The hyperfine ground state of a colour centre with 14 nuclei

A spin 3/2, S₁, has H = Σ A S₁·I (model values, MHz) with 1 × ¹⁴N (I = 1, A = 50), 6 × ¹³C (I = 1/2, A = 40), 1 × ¹³C (I = 1/2, A = 5) and 6 × ¹³C (I = 1/2, A = 2). Bound the lowest energy E₀.

Bounds are rounded outwards (lower ones down, upper ones up), term by term in the sums for δ. Errors come from the printed bounds.

E₀ is at least the sum of the minima of H's parts, and for spins a ≤ b a dot product lies between −a(b+1) and ab. Nucleus by nucleus, E₀ ≥ −50×1×(3/2 + 1) − 6×40×(1/2)×(3/2 + 1) − 5×(1/2)×(3/2 + 1) − 6×2×(1/2)×(3/2 + 1) = −446.25.

Call the groups' total spins S₂ to S₅. A star of bonds has no sign problem, so by Perron–Frobenius the ground state has each at its largest size, K = 1 for S₂, 6×1/2 = 3 for S₃, 1/2 for S₄ and 6×1/2 = 3 for S₅. Lieb–Mattis gives its total spin, S = |1 + 3 + 1/2 + 3 − 3/2| = 6. The collinear state gives E₀ ≤ −(3/2)×(50×1 + 40×3 + 5×1/2 + 2×3) = −267.75, and group by group E₀ ≥ −50×1×(3/2 + 1) − 40×(3/2)×(3 + 1) − 5×(1/2)×(3/2 + 1) − 2×(3/2)×(3 + 1) = −383.25.

Slice the couplings into nested layers, each with one coupling to a sum of spins S(…):
  10 S₁·S₂ ≥ −10×1×(3/2 + 1) = −25
  35 S₁·S(2,3) ≥ −35×(3/2)×(4 + 1) = −262.5
  3 S₁·S(2,3,4) ≥ −3×(3/2)×(9/2 + 1) = −24.75
  2 S₁·S(2,3,4,5) ≥ −2×(3/2)×(15/2 + 1) = −25.5
So E₀ ≥ −337.75.

Split S₁ into 3 spins 1/2, and minimize each alone. For spin 1/2 and A > 0 the ground state has every group up and the central spin down, mixed with single flip-flops. Its energy is −ΣAK/2 − δ, where the secular equation reads δ = Σ A²K/(2ΣAK + 2δ − A). Here 2ΣAK = 357 and A²K = 50²×1 = 2500, 40²×3 = 4800, 5²×1/2 = 12.5, 2²×3 = 12. The right side falls with δ, so upper and lower bounds alternate, starting from half the largest A:
  δ ≤ 25 gives δ ≥ 2500/357 + 4800/367 + 12.5/402 + 12/405 ≥ 7 + 13.07 + 0.03 + 0.02 = 20.12
  δ ≥ 20.12 gives δ ≤ 2500/347.24 + 4800/357.24 + 12.5/392.24 + 12/395.24 ≤ 7.2 + 13.44 + 0.04 + 0.04 = 20.72
  δ ≤ 20.72 gives δ ≥ 2500/348.44 + 4800/358.44 + 12.5/393.44 + 12/396.44 ≥ 7.174 + 13.391 + 0.031 + 0.03 = 20.626
  δ ≥ 20.626 gives δ ≤ 2500/348.252 + 4800/358.252 + 12.5/393.252 + 12/396.252 ≤ 7.179 + 13.399 + 0.032 + 0.031 = 20.641
So E₀ ≥ −3×(357/4 + 20.641) = −329.673.

From above, couple spins of sizes a and b to c (a ⊗ b → c), step by step. In a coupled state Sᵢ acts as gᵢS(X) (projection theorem), with g = 1 at first. Joining X to Y adds the energy G times the product S(X)·S(Y), where G = Σ A gᵢgⱼ over the bonds between them:
  Align S(2,3) to 4: g = 1/4 for spin 1 and 3/4 for spin 3.
  Align S(4,5) to 7/2: g = 1/7 for spin 1/2 and 6/7 for spin 3.
  S₁ with S(2,3), 3/2 ⊗ 4 → 5/2: product (8.75 − 3.75 − 20)/2 = −7.5, G = 50×(1/4) + 40×(3/4) = 42.5, energy −318.75; g scales by (3.75 − 7.5)/8.75 = −3/7 and 10/7.
  S(1,2,3) with S(4,5), 5/2 ⊗ 7/2 → 6: product (42 − 8.75 − 15.75)/2 = 8.75, G = 5×(−3/7)×(1/7) + 2×(−3/7)×(6/7) = −51/49, energy −255/28.
So E₀ ≤ −318.75 − 255/28 = −2295/7, with S = 6.

Diagonalizing 29 states certifies −328.81 ≤ E₀ ≤ −328.80 MHz. Measured from the upper end, and relative to the 61.05 that it gains below the collinear state, the errors are 192% for nuclei, 89% for groups, 15% for layers, 1.4% for δ and 1.5% for the coupled state. At total Sᶻ = 6, ⟨Sᶻ⟩ ≈ −1.115 for S₁, 0.877 for S₂, 2.740 for S₃, 0.499 for S₄ and 2.999 for S₅.